Classical Heisenberg spins on the triangular lattice, with J₁, J₃, J₄, J₅ and J₆

The infinite triangular lattice consists of the integer points (x, y), with metric R² = x² + xy + y². Each site has a classical unit vector S in three dimensions, and H = Σ J Sᵢ·Sⱼ, counting each pair once, with couplings labelled by symmetry class.

class | R² | example | pairs per site
1 | 1 | (0,0) to (1,0) | 3
3 | 4 | (0,0) to (2,0) | 3
4 | 7 | (0,0) to (2,1) | 6
5 | 9 | (0,0) to (3,0) | 3
6 | 12 | (0,0) to (2,2) | 3

Bound the ground-state energy per site, E₀, for (J₁, J₃, J₄, J₅, J₆) = (−20, 10, −2, 8, 1), (4, 1, 1, −3, 1), (5, −1, −1, −1, 1) and (4, 4, −3, −4, 2).

Decimal bounds are rounded outwards (lower ones down, upper ones up). The field that saturates the spins is rounded up, and gaps come from the printed bounds.

The Luttinger–Tisza method relaxes |S| = 1 on every site to ⟨|S|²⟩ = 1 on average. The energy is then a quadratic form in Fourier modes, so E₀ ≥ min λ(k), where λ is Λ = ½ Σ J e^(ik·r), summed over the separations r. Here k·r = ux + vy.
Λ = J₁(cos u + cos(u−v) + cos v) + J₃(cos 2u + cos(2u−2v) + cos 2v) + J₄(cos(3u−v) + cos(3u−2v) + cos(2u+v) + cos(2u−3v) + cos(u+2v) + cos(u−3v)) + J₅(cos 3u + cos(3u−3v) + cos 3v) + J₆(cos(4u−2v) + cos(2u+2v) + cos(2u−4v))

Symmetric points of the zone give:
k₁ = (0°, 0°): 3J₁ + 3J₃ + 6J₄ + 3J₅ + 3J₆
k₂ = (180°, 0°): 3J₃ + 3J₆ − J₁ − 2J₄ − J₅
k₃ = (−120°, 120°): (6J₅ + 6J₆ − 3J₁ − 3J₃ − 6J₄)/2

For (−20, 10, −2, 8, 1), in terms of each class's mean C = ⟨Sᵢ·Sⱼ⟩, the energy per site is E = −60C₁ + 30C₃ − 12C₄ + 24C₅ + 3C₆ ≥ −129. A squared sum of the spins a, b, c, … of a cluster is never negative, and averaging it over the cluster's symmetry images constrains these means. Brackets give the classes of its pairs. Elaborate squares can do better than simple ones, but are listed only where they match the best bound from λ.
On the 4-site cluster a (−1,0), b (0,0), c (1,0), d (1,2) [ab, bc in class 1; ac, cd in 3; bd in 4; ad in 6], ⟨|a − b + c + d|²⟩ = 4 − 4C₁ + 4C₃ − 2C₄ + 2C₆, so L₁ = 2 − 2C₁ + 2C₃ − C₄ + C₆ ≥ 0.
On the 4-site cluster a (0,−2), b (1,0), c (2,0), d (−2,2) [bc in 1; ab, bd in 4; ac, ad, cd in 6], ⟨|a − b + c + d|²⟩ = 4 − 2C₁ − 4C₄ + 6C₆, so L₂ = 2 − C₁ − 2C₄ + 3C₆ ≥ 0.
On a (0,0), b (1,0), c (3,0), d (0,3) [ab in 1; bc in 3; bd in 4; ac, ad, cd in 5], L₃ = ⟨|2a − b + c + d|²⟩ = 7 − 4C₁ − 2C₃ − 2C₄ + 10C₅ ≥ 0.
On (0,0), (3,0), (0,3) [all pairs in class 5], ⟨|a + b + c|²⟩ = 3 + 6C₅, so L₄ = 1 + 2C₅ ≥ 0.
On a (0,−1), b (0,0), c (1,0), d (2,0), e (0,1) [ab, bc, be, cd, ce in 1; ac, de in a further class 2, with R² = 3; ae, bd in 3; ad in 4], ⟨|a − 2b + c − d + e|²⟩ = 8 − 12C₁ + 6C₃ − 2C₄, so L₅ = 4 − 6C₁ + 3C₃ − C₄ ≥ 0. So E + 855/16 = (3/4)L₁ + (3/4)L₂ + (3/32)L₃ + (369/32)L₄ + (153/16)L₅ ≥ 0.
In floating point, λ = −15, 49, 48 at the symmetric points. A numerical search suggests the line k = (2q, q). Along it, with t = cos q, λ = 320t⁶ − 64t⁵ − 432t⁴ + 144t³ + 132t² − 112t − 3, which is least at t = 0.8113. The least found is −48.4880, at k = (71.6°, 35.8°). A grid of N steps along each reciprocal period misses at most B(2π/N)²/8, where B sums bounds on Λ's second derivatives in those phases. With B = 688, the grids N = 8, 64, 8192 (refined only where needed, in interval arithmetic) have the least λ = −44.5980, −48.3838, −48.4880, and so prove E₀ ≥ −97.7, −49.22, −48.4881.
Coplanar spins at azimuth k·r on the site at r, with k = (71.6°, 35.8°), all at polar angle 90° (as whenever none is given), have C = (0.645926, −0.056478, −0.329838, −0.473077, −0.214099) and E ≤ −48.4879. So −48.4881 ≤ E₀ ≤ −48.4879. Relative to the size of the upper bound, the gaps were 166% (bonds), 10% (squares) and 0.00041% (Luttinger–Tisza, all from the grid and rounding). The lower bound used only ⟨|S|²⟩ = 1, so it holds for every mode. The uniform mode has eigenvalue −15, so at magnetization M, E ≥ −48.4881 + 33.4881M², and a field h ≥ 66.98, which adds −hM, saturates the spins.

For (4, 1, 1, −3, 1), E = 12C₁ + 3C₃ + 6C₄ − 9C₅ + 3C₆ ≥ −33.
On (0,0), (1,0), (0,1) [all pairs in class 1], ⟨|a + b + c|²⟩ = 3 + 6C₁, so L₆ = 1 + 2C₁ ≥ 0.
On a (0,−2), b (−2,0), c (1,0), d (0,1) [cd in 1; ab in 3; ac, bd in 4; ad, bc in 5], ⟨|c + d − a − b|²⟩ = 4 + 2C₁ + 2C₃ − 4C₄ − 4C₅, so L₇ = 2 + C₁ + C₃ − 2C₄ − 2C₅ ≥ 0.
On the rectangle a (0,0), b (3,0), c (−1,2), d (2,2) [ac, bd in 2; ab, cd in 5; ad, bc in 6], ⟨|b + c − a − d|²⟩ = 4 − 4C₅ + 4C₆ − 4C₂, so 1 − C₅ + C₆ − C₂ ≥ 0. On a (3,−1), b (0,0), c (1,0), d (0,1), e (2,2) [bc, bd, cd in 1; ac in 2; ab, ad, ae, ce, de in 4; be in 6], ⟨|a + b + c + 2d + e|²⟩ = 8 + 10C₁ + 14C₄ + 2C₆ + 2C₂, so 4 + 5C₁ + 7C₄ + C₆ + C₂ ≥ 0. Adding these two cancels C₂ and leaves L₈ = 5 + 5C₁ + 7C₄ − C₅ + 2C₆ ≥ 0. So E + 33/2 = (3/14)L₆ + 3L₇ + (12/7)L₈ + (9/7)(1 − C₅) + (3/7)(1 − C₆) ≥ 0.
Here λ = 15, 3, −33/2 at the symmetric points. The least found is −33/2, at k₃.
Coplanar spins with k = (120°, −120°) have C = (−1/2, −1/2, −1/2, 1, 1) and E = −33/2. So E₀ = −33/2. The gaps were 100% (bonds) and 0 (squares).

For (5, −1, −1, −1, 1), E = 15C₁ − 3C₃ − 6C₄ − 3C₅ + 3C₆ ≥ −30.
On a (0,−2), b (0,0), c (1,0), d (2,0), e (−2,2) [bc, cd in 1; ab, bd, be in 3; ac, ce in 4; ad, ae, de in 6], L₉ = ⟨|a + b + c + d + e|²⟩ = 5 + 4C₁ + 6C₃ + 4C₄ + 6C₆ ≥ 0.
On a (0,0), b (1,0), c (3,0), d (0,1), e (1,1) [ab, ad, bd, be, de in 1; ae, ce in 2; bc in 3; cd in 4; ac in 5], L₁₀ = ⟨|a + b − c + d + e|²⟩ = 5 + 10C₁ − 2C₃ − 2C₄ − 2C₅ ≥ 0.
On a (1,−1), b (0,0), c (1,0), d (3,0), e (0,1), f (2,1) [ab, ac, bc, be, ce, df in 1; ae, cf in 2; cd, ef in 3; ad, af, bf, de in 4; bd in 5], ⟨|a + b + c − d + e − f|²⟩ = 6 + 12C₁ − 4C₃ − 8C₄ − 2C₅, so L₁₁ = 3 + 6C₁ − 2C₃ − 4C₄ − C₅ ≥ 0.
On a (0,−1), b (−1,0), c (1,0), d (2,0), e (1,1), f (0,2) [ab, cd, ce, de, ef in 1; ac, cf in 2; bc, df in 3; ad, ae, be, bf in 4; af, bd in 5], ⟨|c + d + e + f − a − b|²⟩ = 6 + 10C₁ − 8C₄ − 4C₅, so L₁₂ = 3 + 5C₁ − 4C₄ − 2C₅ ≥ 0.
On (2,−2), (−2,0), (0,2) [all pairs in class 6], ⟨|a + b + c|²⟩ = 3 + 6C₆, so L₁₃ = 1 + 2C₆ ≥ 0. So E + 1113/122 = (9/122)L₉ + (48/61)L₁₀ + (57/61)L₁₁ + (15/61)L₁₂ + (78/61)L₁₃ ≥ 0.
Here λ = 6, −2, −3 at the symmetric points. A numerical search suggests the line k = (180°, q). Along it, with t = cos 2q, λ = 2t² + 2t − 6, which is least at t = −1/2, where it is −13/2. The least found is −13/2, at k = (180°, 60°). With B = 176, the grids N = 8, 64, 8192 have the least λ = −6.4853, −6.4938, −13/2, and so prove E₀ ≥ −20.1, −6.71, −6.5001.
Coplanar spins with k = (180°, 60°) have C = (−1/3, 0, 1/6, −1/3, −1/2) and E = −13/2. So −6.5001 ≤ E₀ ≤ −13/2. The gaps were 362% (bonds), 40% (squares) and 0.0015% (Luttinger–Tisza, all from the grid and rounding).

For (4, 4, −3, −4, 2), E = 12C₁ + 12C₃ − 18C₄ − 12C₅ + 6C₆ ≥ −60.
On a (0,−1), b (−1,0), c (2,0), d (1,1), e (0,2) [ab, cd, de in 1; ce in 3; ac, ad, bd, be in 4; ae, bc in 5], L₁₄ = ⟨|c + d + e − a − b|²⟩ = 5 + 6C₁ + 2C₃ − 8C₄ − 4C₅ ≥ 0.
On the centred triangle a (2,−2), b (−2,0), c (0,0), d (0,2) [ac, bc, cd in 3; ab, ad, bd in 6], ⟨|a + b + c + d|²⟩ = 4 + 6C₃ + 6C₆, so L₁₅ = 2 + 3C₃ + 3C₆ ≥ 0. So E + 35/2 = 3L₇ + (3/2)L₁₄ + 2L₁₅ ≥ 0.
Here λ = 0, 24, −9 at the symmetric points. A numerical search suggests the line k = (q, 0). Along it, with t = cos q, λ = 16t⁴ − 56t³ − 4t² + 44t, which is least at t = −0.4903. The least found is −15.0097, at k = (119.4°, 0°). With B = 488, the grids N = 8, 64, 8192 have the least λ = −12, −14.9742, −15.0097, and so prove E₀ ≥ −49.7, −15.57, −15.0098.
Coplanar spins with k = (119.4°, 0°) have C = (0.006064, −0.012018, −0.003141, 0.999671, −0.499783) and E ≤ −15.0096. So −15.0098 ≤ E₀ ≤ −15.0096. The gaps were 300% (bonds), 17% (squares) and 0.0013% (Luttinger–Tisza, all from the grid and rounding).